An exotic atom with two p̄, three K⁻ and one μ⁻ around a charge 6

Two p̄, three K⁻ and one μ⁻, with masses rounded to 9, 14/3 and 1, move in the continuum around a fixed point charge, with Coulomb forces alone: H = Σ (pᵢ²/(2mᵢ) − 6/rᵢ) + Σ 1/rᵢⱼ. The p̄ are spin-½ fermions. The K⁻ are bosons. Bound the lowest energy E.

Final and intermediate bounds are rounded outwards (lower ones down, upper ones up). Gaps come from the printed bounds.

1. No repulsion. The 1s orbitals have exponents 54, 28 and 6 and energies −162, −84 and −18, so E ≥ −2·162 − 3·84 − 18 = −594.

2. Pair projections. By Cauchy–Schwarz, 1/rᵢⱼ is at least 1/⟨rᵢⱼ⟩ times the projector on both being in 1s. For 1s exponents a and b, ⟨r⟩ = 3/(2a) + 3/(2b) − (3a² + 7ab + 3b²)/(2(a + b)³). With lengths in units of 1/6:
p̄p̄: ⟨r⟩ = 35/(16·9) ≤ 0.2431, and 6/0.2431 ≥ 24.68
p̄K⁻: ⟨r⟩ = 3/18 + 3/(28/3) − (3·9² + 7·9·(14/3) + 3·(14/3)²)/(2·(41/3)³) ≤ 0.3702, and 6/0.3702 ≥ 16.20
p̄μ⁻: ⟨r⟩ = 3/18 + 3/2 − (3·9² + 7·9 + 3·1²)/(2·10³) ≤ 1.513, and 6/1.513 ≥ 3.96
K⁻K⁻: ⟨r⟩ = 35/(16·(14/3)) ≤ 0.4688, and 6/0.4688 ≥ 12.79
K⁻μ⁻: ⟨r⟩ = 3/(28/3) + 3/2 − (3·(14/3)² + 7·(14/3) + 3·1²)/(2·(17/3)³) ≤ 1.544, and 6/1.544 ≥ 3.88
Leaving 1s costs at least 121.5 for p̄, 63 for K⁻ and 13.5 for μ⁻. The projectors commute, so it's enough to list the extra energy by how many of each species stay in 1s:
(2, 3, 1): 24.68 + 6·16.20 + 2·3.96 + 3·12.79 + 3·3.88 = 179.81
(2, 3, 0): 13.5 + 24.68 + 6·16.20 + 3·12.79 = 173.75
(2, 2, 1): 63 + 24.68 + 4·16.20 + 2·3.96 + 12.79 + 2·3.88 = 180.95
(2, 2, 0): 63 + 13.5 + 24.68 + 4·16.20 + 12.79 = 178.77
(2, 1, 1): 2·63 + 24.68 + 2·16.20 + 2·3.96 + 3.88 = 194.88
(2, 1, 0): 2·63 + 13.5 + 24.68 + 2·16.20 = 196.58
(1, 3, 1): 121.5 + 3·16.20 + 3.96 + 3·12.79 + 3·3.88 = 224.07
(1, 3, 0): 121.5 + 13.5 + 3·16.20 + 3·12.79 = 221.97
In all other cases the excitations alone cost more than the first row. The least is at (2, 3, 0), so E ≥ −594 + 173.75 = −1681/4 ≥ −420.3.

3. A trial state. The orbital e^(−ar) has ⟨p²⟩ = a² and ⟨1/r⟩ = a, and repels e^(−br) by ab(a² + 3ab + b²)/(a + b)³. Use e^(−50r) for p̄, e^(−19r) for K⁻ and e^(−r) for μ⁻, with opposite spins for the two p̄.
p̄: 50²/18 − 6·50 ≤ −161.1
K⁻: 19²/(28/3) − 6·19 ≤ −75.3
μ⁻: 1²/2 − 6 = −5.5
p̄p̄: ⟨1/r⟩ = 5·50/8 = 31.25
p̄K⁻: ⟨1/r⟩ = 50·19·(50² + 3·50·19 + 19²)/69³ ≤ 16.52
p̄μ⁻: ⟨1/r⟩ = 50·(50² + 3·50 + 1²)/51³ ≤ 1.00
K⁻K⁻: ⟨1/r⟩ = 5·19/8 ≤ 11.88
K⁻μ⁻: ⟨1/r⟩ = 19·(19² + 3·19 + 1²)/20³ ≤ 1.00
E ≤ −2·161.1 − 3·75.3 − 5.5 + 31.25 + 6·16.52 + 2 + 3·11.88 + 3 ≤ −382.5.

Result: −420.3 ≤ E ≤ −382.5. The gap is 17.9% of the trial energy's rise above step 1, 211.5. The trial orbitals correspond to charges of about 5.56 for p̄, 4.07 for K⁻ and 1.00 for μ⁻. Step 2 is limited by the escape of one μ⁻ from 1s, which saves 6.06 against (2, 3, 1).

Second case. Two p̄, three K⁻ and one μ⁻, with masses rounded to 9, 14/3 and 1, move in the continuum around a fixed point charge, with Coulomb forces alone: H = Σ (pᵢ²/(2mᵢ) − 12/rᵢ) + Σ 1/rᵢⱼ.

1. No repulsion. The 1s orbitals have exponents 108, 56 and 12 and energies −648, −336 and −72, so E ≥ −2·648 − 3·336 − 72 = −2376.

2. Pair projections. With lengths in units of 1/12:
p̄p̄: ⟨r⟩ = 35/(16·9) ≤ 0.2431, and 12/0.2431 ≥ 49.36
p̄K⁻: ⟨r⟩ = 3/18 + 3/(28/3) − (3·9² + 7·9·(14/3) + 3·(14/3)²)/(2·(41/3)³) ≤ 0.3702, and 12/0.3702 ≥ 32.41
p̄μ⁻: ⟨r⟩ = 3/18 + 3/2 − (3·9² + 7·9 + 3·1²)/(2·10³) ≤ 1.513, and 12/1.513 ≥ 7.93
K⁻K⁻: ⟨r⟩ = 35/(16·(14/3)) ≤ 0.4688, and 12/0.4688 ≥ 25.59
K⁻μ⁻: ⟨r⟩ = 3/(28/3) + 3/2 − (3·(14/3)² + 7·(14/3) + 3·1²)/(2·(17/3)³) ≤ 1.544, and 12/1.544 ≥ 7.77
Leaving 1s costs at least 486 for p̄, 252 for K⁻ and 54 for μ⁻.
(2, 3, 1): 49.36 + 6·32.41 + 2·7.93 + 3·25.59 + 3·7.77 = 359.76
(2, 3, 0): 54 + 49.36 + 6·32.41 + 3·25.59 = 374.59
(2, 2, 1): 252 + 49.36 + 4·32.41 + 2·7.93 + 25.59 + 2·7.77 = 487.99
(2, 2, 0): 252 + 54 + 49.36 + 4·32.41 + 25.59 = 510.59
(1, 3, 1): 486 + 3·32.41 + 7.93 + 3·25.59 + 3·7.77 = 691.24
In all other cases the excitations alone cost more than the first row. The least is at (2, 3, 1), so E ≥ −2376 + 359.76 ≥ −2016.3.

3. A trial state. Use e^(−103r) for p̄, e^(−47r) for K⁻ and e^(−7r) for μ⁻, with opposite spins for the two p̄.
p̄: 103²/18 − 12·103 ≤ −646.6
K⁻: 47²/(28/3) − 12·47 ≤ −327.3
μ⁻: 7²/2 − 12·7 = −59.5
p̄p̄: ⟨1/r⟩ = 5·103/8 ≤ 64.38
p̄K⁻: ⟨1/r⟩ = 103·47·(103² + 3·103·47 + 47²)/150³ ≤ 39.22
p̄μ⁻: ⟨1/r⟩ = 103·7·(103² + 3·103·7 + 7²)/110³ ≤ 6.95
K⁻K⁻: ⟨1/r⟩ = 5·47/8 ≤ 29.38
K⁻μ⁻: ⟨1/r⟩ = 47·7·(47² + 3·47·7 + 7²)/54³ ≤ 6.78
E ≤ −2·646.6 − 3·327.3 − 59.5 + 64.38 + 6·39.22 + 2·6.95 + 3·29.38 + 3·6.78 ≤ −1912.5.

Result: −2016.3 ≤ E ≤ −1912.5. The gap is 22.4% of the trial energy's rise above step 1, 463.5. The trial orbitals correspond to charges of about 11.4 for p̄, 10.1 for K⁻ and 7.00 for μ⁻.

Third case. Two p̄, three K⁻ and one μ⁻, with masses rounded to 9, 14/3 and 1, move in the continuum around a fixed point charge, with Coulomb forces alone: H = Σ (pᵢ²/(2mᵢ) − 20/rᵢ) + Σ 1/rᵢⱼ.

1. No repulsion. The 1s orbitals have exponents 180, 280/3 and 20 and energies −1800, −2800/3 and −200, so E ≥ −2·1800 − 3·(2800/3) − 200 = −6600.

2. Pair projections. With lengths in units of 1/20:
p̄p̄: ⟨r⟩ = 35/(16·9) ≤ 0.2431, and 20/0.2431 ≥ 82.27
p̄K⁻: ⟨r⟩ = 3/18 + 3/(28/3) − (3·9² + 7·9·(14/3) + 3·(14/3)²)/(2·(41/3)³) ≤ 0.3702, and 20/0.3702 ≥ 54.02
p̄μ⁻: ⟨r⟩ = 3/18 + 3/2 − (3·9² + 7·9 + 3·1²)/(2·10³) ≤ 1.513, and 20/1.513 ≥ 13.21
K⁻K⁻: ⟨r⟩ = 35/(16·(14/3)) ≤ 0.4688, and 20/0.4688 ≥ 42.66
K⁻μ⁻: ⟨r⟩ = 3/(28/3) + 3/2 − (3·(14/3)² + 7·(14/3) + 3·1²)/(2·(17/3)³) ≤ 1.544, and 20/1.544 ≥ 12.95
Leaving 1s costs at least 1350 for p̄, 700 for K⁻ and 150 for μ⁻.
(2, 3, 1): 82.27 + 6·54.02 + 2·13.21 + 3·42.66 + 3·12.95 = 599.64
(2, 3, 0): 150 + 82.27 + 6·54.02 + 3·42.66 = 684.37
(2, 2, 1): 700 + 82.27 + 4·54.02 + 2·13.21 + 42.66 + 2·12.95 = 1093.33
(1, 3, 1): 1350 + 3·54.02 + 13.21 + 3·42.66 + 3·12.95 = 1692.1
In all other cases the excitations alone cost more than the first row. The least is at (2, 3, 1), so E ≥ −6600 + 599.64 ≥ −6000.4.

3. A trial state. Use e^(−174r) for p̄, e^(−85r) for K⁻ and e^(−15r) for μ⁻, with opposite spins for the two p̄.
p̄: 174²/18 − 20·174 = −1798
K⁻: 85²/(28/3) − 20·85 ≤ −925.8
μ⁻: 15²/2 − 20·15 = −187.5
p̄p̄: ⟨1/r⟩ = 5·174/8 = 108.75
p̄K⁻: ⟨1/r⟩ = 174·85·(174² + 3·174·85 + 85²)/259³ ≤ 69.70
p̄μ⁻: ⟨1/r⟩ = 174·15·(174² + 3·174·15 + 15²)/189³ ≤ 14.82
K⁻K⁻: ⟨1/r⟩ = 5·85/8 ≤ 53.13
K⁻μ⁻: ⟨1/r⟩ = 85·15·(85² + 3·85·15 + 15²)/100³ ≤ 14.38
E ≤ −2·1798 − 3·925.8 − 187.5 + 108.75 + 6·69.70 + 2·14.82 + 3·53.13 + 3·14.38 ≤ −5801.7.

Result: −6000.4 ≤ E ≤ −5801.7. The gap is 24.9% of the trial energy's rise above step 1, 798.3. The trial orbitals correspond to charges of about 19.3 for p̄, 18.2 for K⁻ and 15.0 for μ⁻.